Making a bootstrap see the offset charge of a Cooper-pair box with Josephson energy −8 cos φ − 3 sin 4φ

An island has H = 4(n − g)² + V in units of e²/2C, with V = −8 cos φ − 3 sin 4φ and offset charge g = 0.4. The phase has period 2π, and n = −i d/dφ counts Cooper pairs, with no cut-off. Bound the ground energy E₀.

Bounds, including those on ε and the shift, are rounded outwards (lower ones down, upper ones up). Gaps and percentages come from the printed numbers.

The charging energy is 4n² − 3.2n + 0.64. With u = exp(iφ), n − g has the same commutators as n, so squares alone can't prove more than the ground energy at g = 0. But charges are integers, which makes P = n(n − 1) nonnegative.

The bound that ignores the offset is min ε, where ε is the local energy of any exp F at g = 0. Take
  F = 0.67 cos φ + 0.05 sin 4φ
  ∂F = −0.67 sin φ + 0.2 cos 4φ
  ε = −0.9778 − 5.32 cos φ + 0.8978 cos 2φ − 0.536 sin 3φ + 0.2 sin 4φ + 0.536 sin 5φ − 0.08 cos 8φ
A sum of squares proves ε ≥ −5.7, so E₀ ≥ −5.7. With more harmonics,
  F = 1.13 cos φ − 0.06 cos 2φ + 0.03 sin 3φ + 0.03 sin 4φ
  ε = −2.6276 − 2.9808 cos φ + 0.0432 sin φ + 1.5938 cos 2φ − 0.3492 sin 2φ − 0.5424 cos 3φ + 0.5376 sin 3φ + 0.0288 cos 4φ − 0.6732 sin 4φ + 0.4992 sin 5φ − 0.0162 cos 6φ − 0.0576 sin 6φ − 0.0432 cos 7φ − 0.0288 cos 8φ
Now ε ≥ −4.69, so E₀ ≥ −4.69.

Level L imposes ⟨O†O⟩ ≥ 0 on products of up to L of V's exponentials, or up to L − 1 and one charge, and ⟨O†PO⟩ ≥ 0 on products of up to L − 1. The duals are checked exactly. The gap is the distance to the best upper bound, relative to the shift E₀(g) − E₀(0) ≈ 0.0189.

L | free moments | lower bound without P | with P | gap | seconds
1 | 18 | −5.581 | −5.581 | 66 | 0.03
2 | 62 | −4.363 | −4.361 | 0.99 | 0.3
3 | 110 | −4.361225 | −4.342345 | 0.0038 | 2
4 | 158 | −4.361220276 | −4.342272864 | 1.6×10⁻⁶ | 10

A trial state with |n| ≤ 30 gives E₀ ≤ −4.342272834. At g = 0, the last bound without P and a similar trial state put E₀(0) in [−4.361220276, −4.361220265], so the shift lies in [0.018947401, 0.018947442]. At level 2 the heaviest term with P is about 0.42 O†PO, with O ≈ i − 0.3iu − 0.3iu⁻¹, rounded to tenths and without any smaller terms.

kept at level 3 (selected cases) | lower bound | part of the full gain
no P | −4.36123 | 0%
only ⟨P⟩ ≥ 0 | −4.36123 | 0%
⟨O†PO⟩ with up to one exponential | −4.35870 | 13.4%
everything | −4.34235 | 100%

The last optimum without P has ⟨n⟩ = g and ⟨n(n − 1)⟩ = 0.20, so ⟨P⟩ ≥ 0 by itself doesn't exclude it.

As the offset varies:

g | E₀, from level 3 and a trial state
0.1 | [−4.359307, −4.359237]
0.2 | [−4.354127, −4.354026]
0.3 | [−4.34768, −4.34754]
0.5 | [−4.340300, −4.340250]